Moment hierarchy for a compass-type model on the J₁–J₂ Lieb lattice, K = (1, 0.5)

Spins 1/2 with Pauli matrices σ = (X, Y, Z) sit on the infinite J₁–J₂ Lieb lattice. Its 2D cell has three sites (A1, A2, B), and B(0,1) is B shifted by (0,1) cells. Each cell's eight bonds form two symmetry classes:
class 1, K₁ = 1: x-bonds A1–B, A1–B(0,1); y-bonds A2–B, A2–B(−1,0) (first neighbours, making a connected net)
class 2, K₂ = 0.5: z-bonds A1–A2, A1–A2(1,0), A1–A2(0,1), A1–A2(1,1) (second neighbours, making a connected net)
H = Σ K σᵞᵢσᵞⱼ counts each bond once. Here γ is the bond's own axis. Bound the ground-state energy per site, e.

Bounds and proved ranges are rounded outwards (lower ends down, upper ends up). Gaps and percentages come from the printed numbers.

Let k₁, k₂ be the means of ⟨σᵞσᵞ⟩ over each class. Then e = (4/3)k₁ + (2/3)k₂. A symmetry that permutes the bonds' axes permutes X, Y and Z with them, by a rotation that includes time reversal if the permutation is odd. Squares give a first bound. Products are symmetrized, so that anticommuting strings cancel, and a string outside H is bounded by ±1.
Call A1 site 0 and B, B(0,1), A2, A2(1,0), A2(0,1), A2(1,1) sites 1 to 6, with T₁ = X₀X₁+X₀X₂ and T₂ = Z₀Z₃+Z₀Z₄+Z₀Z₅+Z₀Z₆. For V = 2.8 + T₁ + 0.5 T₂,
  0 ≤ V² = 7.84 + 5.6 T₁ + 2.8 T₂ + T₁² + T₁T₂ + 0.25 T₂².
On average T₁ = 2k₁, T₂ = 4k₂, T₁² ≤ 4, T₁T₂ = 0 and T₂² ≤ 16, so 11.2 k₁ + 11.2 k₂ ≥ −15.84.
Call B site 0 and A1, A1(0,−1), A2, A2(1,0) sites 1 to 4, with T₁ = X₀X₁+X₀X₂+Y₀Y₃+Y₀Y₄. For V = 2.8 + T₁,
  0 ≤ V² = 7.84 + 5.6 T₁ + T₁².
On average T₁ = 4k₁ and T₁² ≤ 8, so 22.4 k₁ ≥ −15.84.
Multiplying by 5/84 and 0.02976 and adding gives e ≥ −1.41426 + R, with the remainder R = 0.00005 k₁ (rounded away from zero). Since k₁ ≥ −1, R ≥ −0.00005. So e ≥ −1.4144.

Any state bounds e from above. These repeat a unit along the given cell vectors, perhaps with commuting or disjoint gates on top, so that interval arithmetic can evaluate them on the infinite lattice.
optimized unit | repeated by | e ≤
three unentangled spins | (1,0) (0,1) | −1 + 10⁻⁶
three spins with 8 commuting gates exp(−iθSᶻSᶻ), one a bond, in local axes | (1,0) (0,1) | −1.0592
one 15-site cluster | (2,−1) (1,2) | −1.0505
one 15-site cluster joined by three 4-site gates | (2,−1) (1,2) | −1.0683

The matrix ⟨P†Q⟩ over any list of operators is positive semidefinite in every state. A ground state averaged over symmetries keeps its energy, so entries can be equated under translations and 8 point operations, and many vanish or coincide by spin symmetries and time reversal. Optimizing over the remaining entries, or moments, is a semidefinite program, whose dual certificate is verified in interval arithmetic. Lists are centred on A1 and B, with 1 included, and reach is the sum of an operator's sites' distances from the centre, in bonds. For example, with A1, B, A2, B(0,1) as sites 0 to 3, the matrix's real part includes
P \ Q | X₀ | X₁ | X₃ | iY₀Z₂
X₀ | 1 | k₁ | k₁ | −k₂
X₁ | k₁ | 1 | ⟨X₁X₃⟩ | 0
X₃ | k₁ | ⟨X₁X₃⟩ | 1 | 0
iY₀Z₂ | −k₂ | 0 | 0 | 1

rung | operators added (how many at each centre) | moments | e ≥ | relative gap to −1.0683 | uncertified k₁, k₂ | seconds
1 | X, Y, Z to reach 1 (21+15); H's own bond strings to reach 1 (6+4) | 8 | −1.4143 | 32% | −0.71, −0.71 | <0.1
2 | X, Y, Z to reach 5 (273+255); H's own bond strings to reach 6 (78+72) | 227 | −1.1548 | 8.1% | −0.58, −0.58 | 0.3
3 | other Pauli strings on bonds to reach 6 (624+576) | 392 | −1.1548 | 8.1% | −0.58, −0.58 | 0.5
4 | products of spins two steps apart to reach 3 (351+342) | 917 | −1.1390 | 6.6% | −0.56, −0.58 | 2
5 | three-spin products to reach 2 (405+162) | 1357 | −1.1104 | 3.9% | −0.55, −0.56 | 3
6 | other Pauli strings on bonds to reach 8 (1088+1088); products of spins two steps apart to reach 5 (1035+918); three-spin products to reach 4 (1485+1242) | 4422 | −1.1010 | 3.1% | −0.54, −0.57 | 37
Three-spin products live on connected triples.

Starting from rung 5's −1.1104, each group of operators is either dropped or extended by one shell, and the extensions' gains were used to choose rung 6:
operators | e ≥ if dropped | next reach (how many) | moments | e ≥ if extended
X, Y, Z | −1.1149 | 6 (381+387) | 1596 | −1.1101
H's own bond strings | −1.1116 | 7 (120+108) | 1547 | −1.1099
other Pauli strings on bonds | −1.1145 | 7 (960+864) | 1449 | −1.1100
products of spins two steps apart | −1.1168 | 4 (819+630) | 1894 | −1.1075
three-spin products | −1.1390 | 3 (945+594) | 1708 | −1.1062
Dropping three-spin products costs most, 0.0286 or 68% of that rung's gap. Of the extensions that were run, that of three-spin products gains most, 0.0042 or 10% of that rung's gap.

Rung 6 raises the −1.4144 worked out above to −1.1010, with a separate certificate that isn't printed. So −1.1010 ≤ e ≤ −1.0683, which is 0.0683 to 0.1010 below the unentangled state's −1. Diagonalizing 12 sites with periods (2,0) (0,2) gives an uncertified −1.1086, which the lower bound rules out for the infinite lattice. Minimizing and maximizing a mean under rung 5 and e ≤ −1.0683 bounds it too.
symmetry-averaged mean | rung 6, uncertified | best trial state | proved range
k₁ | −0.539 | −0.508 | −0.654 to −0.413
k₂ | −0.573 | −0.586 | −0.776 to −0.295

At other values of K₂, rung 5 and a state with commuting gates, its repeating unit and angles chosen afresh for each row, give these bounds, beside the rung's uncertified means:
K₂ | e ≥ | e ≤ | relative gap | k₁ | k₂
−0.1 | −0.9461 | −0.9451 | 0.11% | −0.70 | 0.05
0.1 | −0.9461 | −0.9451 | 0.11% | −0.70 | −0.05
0.3 | −0.9896 | −0.9634 | 2.7% | −0.65 | −0.32
0.7 | −1.2813 | −1.2392 | 3.4% | −0.47 | −0.71
0.9 | −1.4825 | −1.4499 | 2.2% | −0.40 | −0.80
1.3 | −1.9357 | −1.9151 | 1.1% | −0.29 | −0.89